Weighted cluster bounds for the ionic Hubbard model on the Kekulé honeycomb lattice at n = 1

Spin-½ electrons move on an infinite two-dimensional lattice with sites A, B, C, D, E and F in each cell. Each cell's bonds, with the far end's cell offset in brackets, are of two types:
  α (in hexagons): A–B, A–F, B–C, C–D, D–E, E–F, with t = 1
  β (between hexagons): A–D(1,0), B–E(0,1), F–C(1,−1), with t = 0.3
Each site has three bonds.

  H = −Σ_bonds t T_ij + Σ_sites [(U/2) q_i² + ε q_i],

with T_ij = Σ_σ (c†_iσ c_jσ + h.c.) and q_i = n_i − 1. Here U = 5; ε = −1 on A, C and E; ε = 1 on B, D and F. There is n = 1 electron per site, and e is the ground-state energy per site. How well do clusters of 2 to 8 sites, and stars, bound e from below?

Bounds are rounded outwards (lower ones down, upper ones up), and levels are rounded down unless marked “about”. Unless stated otherwise, gaps and percentages come from the printed numbers.

Single bonds. Sharing each site's terms equally among its bonds writes H as a sum of two-site operators h.
  α, 6 per cell (1 = A, 2 = B): h = −T_12 + (5/6)(q_1² + q_2²) − (1/3) q_1 + (1/3) q_2. Its covalent and two ionic singlets form [[0, −√2, −√2], [−√2, 1, 0], [−√2, 0, 7/3]]. With N = 0 to 4 electrons the lowest levels are 5/3, 5/6 − (1/3)√10 ≥ −0.2208, −1.3793, 5/6 − (1/3)√10 ≥ −0.2208 and 5/3.
  β, 3 per cell (1 = A, 2 = D): h = −0.3 T_12 + (5/6)(q_1² + q_2²) − (1/3) q_1 + (1/3) q_2. Its covalent and two ionic singlets form [[0, −0.3√2, −0.3√2], [−0.3√2, 1, 0], [−0.3√2, 0, 7/3]]. The levels are 5/3, 5/6 − (1/30)√181 ≥ 0.3848, −0.2183, 5/6 − (1/30)√181 ≥ 0.3848 and 5/3.
The minima add, so e ≥ [6 × (−1.3793) + 3 × (−0.2183)]/6 ≥ −1.4885.

Stars. Give each site its own terms and half of each of its bonds. Its neighbours then enter through a single orbital 2, with hopping ½√(Σt²).
  A, C and E: Σt² = 2 × 1² + 0.3², so h = −√0.5225 T_12 + 2.5 q_1² − q_1, with lowest levels 3.5, 1.75 − 0.05√1434 ≥ −0.1435, −0.7188, 0.75 − 0.05√434 ≥ −0.2917 and 1.5 for N = 0 to 4.
  B, D and F: Σt² = 2 × 1² + 0.3², so h = −√0.5225 T_12 + 2.5 q_1² + q_1, with lowest levels 1.5, 0.75 − 0.05√434 ≥ −0.2917, −0.7188, 1.75 − 0.05√1434 ≥ −0.1435 and 3.5 for N = 0 to 4.
So e ≥ [3 × (−0.7188) + 3 × (−0.7188)]/6 = −0.7188.

Upper bounds come from trial states. Uncorrelated sites, filled at random so as to minimize just the on-site terms, have energy 0. A Hartree–Fock state (local spins up to 0.39, hardly any net spin) gives e ≤ −0.4473. Separate strips holding 7/9 of the bonds, in matrix-product states of bond dimension 50, give e ≤ −0.5738. A gap is the distance from a lower bound to −0.5738, relative to the energy 0.5738 gained over the uncorrelated sites.

Anderson's clusters. Averaging a ground state over the lattice's symmetries keeps its energy and gives equivalent terms equal means. The equivalent sites are A ~ C ~ E and B ~ D ~ F. So if a cluster operator h has the same total coefficient, for each type of term, as one cell of H − μ Σ q_i, then 6e = ⟨h⟩, which is at least the lowest level λ of h over all sectors of particle number and Sᶻ. Each bound has its own best μ, and a cluster's means refer to a mixture of the lowest states of h with the right density. The table gives the lower bound on e when each total is shared equally, and when the shares are optimized. Sites are named by position, so B10 is site B of cell (1,0).
row | sites | shape | bonds | largest sector | equal weights | optimized | gap | seconds
(a) | A00 B00 E01 | path | 1α 1β | 9 | −1.2975 | −1.1918 | 108% | <0.1
(b) | A00 B00 C00 E01 | star | 2α 1β | 36 | −0.7633 | −0.7178 | 25% | 0.1
(c) | A00 B00 C00 D00 E01 | tree | 3α 1β | 100 | −0.8213 | −0.6733 | 17% | 0.2
(d) | A00 B00 C00 D00 F00 E01 | tree | 4α 1β | 400 | −0.8061 | −0.6464 | 13% | 0.3
(e) | A00 B00 C00 D01 E01 F01 | tree | 4α 1β | 400 | −0.7725 | −0.6859 | 20% | 0.2
(f) | A00 B00 C00 D00 E00 F00 E01 | 6-ring, one dangling site | 6α 1β | 1225 | −0.6635 | −0.6207 | 8.2% | 0.8
(g) | A00 B00 C00 D00 D01 E01 F01 | tree | 5α 1β | 1225 | −0.7546 | −0.6646 | 16% | 1
(h) | A00 B00 C00 D00 E00 F00 D01 E01 | 6-ring, two dangling sites | 7α 1β | 4900 | −0.7047 | −0.6205 | 8.1% | 7
(i) | A00 B00 C00 F00 D01 E01 F01 D10 | tree | 5α 2β | 4900 | −0.7754 | −0.6563 | 14% | 9
With equal weights (c), (d), (e), (h) and (i) each lose to some smaller cluster. Optimized, (d) with 6 sites beats every equal-weight row.

Number the sites as listed, from 1. Row (a) has bonds α 12, β 23. Its optimized weights, at μ = −0.28, round to
  h = −6 T_12 − 0.9 T_23 + 7.5 q_1² + 7.5 q_2² − 2.15 q_1 − 0.01 q_3 + 3.84 q_2.
With 0, 1, 2, … electrons the lowest levels are about 13.32, −0.06, −7.138, −7.150, −7.158, 1.59, 16.68. The proved minimum gives e ≥ −7.1576/6 ≥ −1.1930. A separate certificate, not shown, has less rounded coefficients, and its own minimum over all particle numbers gives −1.1918.

Row (c) has bonds α 12 23 34, β 25. Its optimized weights, at μ = 0.06, round to
  h = −2.05 T_12 − 2.97 T_23 − 0.98 T_34 − 0.9 T_25 + 1.56 q_1² + 5.88 q_3² + 0.06 q_5² + 7.46 q_2² + 0.04 q_4² − 0.67 q_1 − 2.44 q_3 − 0.07 q_5 + 2.84 q_2 − 0.02 q_4.
The levels are about 15.36, 5.17, −1.23, −3.38, −3.89, −4.039, −4.043, −3.69, −2.66, 2.82, 14.64. The proved minimum gives e ≥ −4.0430/6 ≥ −0.6739. A separate certificate with less rounded coefficients gives −0.6733.

Row (d) has bonds α 12 15 23 34, β 26. Its optimized weights, at μ = 0.13, round to
  h = −4.76(T_12 + T_23)/2 − 1.24(T_15 + T_34)/2 − 0.9 T_26 + 7.18(q_1² + q_3²)/2 + 0.32 q_6² + 7.28 q_2² + 0.22(q_4² + q_5²)/2 − 3.18(q_1 + q_3)/2 − 0.21 q_6 + 2.73 q_2 − 0.12(q_4 + q_5)/2.
The levels are about 15.78, 7.46, 1.06, −2.45, −3.09, −3.64, −3.878, −3.81, −3.64, −3.27, −1.77, 2.92, 14.22. The proved minimum gives e ≥ −3.8784/6 = −0.6464.

Row (f) has bonds α 12 16 23 34 45 56, β 27. In its certificate, at μ = 0.09, h is the sum over rows of the coefficient times the average of the operators.
operators | equal share | mean at equal shares (uncertified) | optimized coefficient, rounded
T_ij on α bonds, total −6:
  T_12, T_23 | 1/3 | 0.92 | −3.78
  T_16, T_34 | 1/3 | 1.08 | −1.53
  T_45, T_56 | 1/3 | 1.02 | −0.69
q_i² on A, C and E, total 7.5:
  q_1², q_3² | 1/2 | 0.25 | 6.6
  q_5² | 1/4 | 0.25 | 0.85
  q_7² | 1/4 | 0.13 | 0.05
q_i² on B, D and F, total 7.5:
  q_2² | 1/3 | 0.26 | 5.85
  q_4², q_6² | 2/3 | 0.23 | 1.65
q_i on A, C and E, total −3.27:
  q_1, q_3 | 1/2 | 0.12 | −2.81
  q_5 | 1/4 | 0.13 | −0.39
  q_7 | 1/4 | 0.08 | −0.07
q_i on B, D and F, total 2.73:
  q_2 | 1/3 | −0.12 | 2.2
  q_4, q_6 | 2/3 | −0.11 | 0.53
The terms that leave no choice add −0.9 T_27.
The levels are about 15.54, 8.54, 2.93, −0.30, −1.79, −2.84, −3.57, −3.723, −3.732, −3.10, −2.00, −0.68, 1.24, 5.32, 14.46. The proved minimum gives e ≥ −3.7323/6 ≥ −0.6221. A separate certificate with less rounded coefficients gives −0.6207. Equal weights let ⟨T_16⟩ exceed ⟨T_12⟩ by 0.16, and the optimum brings both to about 0.98.

Reweighting (f) gains 0.0428, or 48% of its gap at equal weights. By the unrounded bounds of separate runs, reweighting only q_i² gives 24% of that gain, only T_ij gives 8% and only q_i gives 3%. Reweighting all but q_i² gives 11%, all but T_ij gives 33% and all but q_i gives 62%.

The gap 0.0469 of (f) splits among the terms of H by the difference of their uncertified means:
term | coefficient per site | mean in the bound | in the best trial state | part of the gap
T_ij on α bonds | −1 | 0.97951 | 0.98798 | −0.0085
T_ij on β bonds | −0.15 | 0.63742 | 0.04754 | 0.0885
q_i² on A, C and E | 1.25 | 0.22439 | 0.21669 | −0.0096
q_i² on B, D and F | 1.25 | 0.24046 | 0.21669 | −0.0297
q_i on A, C and E | −0.5 | 0.12662 | 0.12050 | 0.0031
q_i on B, D and F | 0.5 | −0.12662 | −0.12050 | 0.0031

Result: −0.6205 ≤ e ≤ −0.5738, a gap of 8.1%. The lower bound comes from row (h), by a separate certificate that is not shown. The best mean-field energy found, −0.4473, is too high by 0.1265 to 0.1732.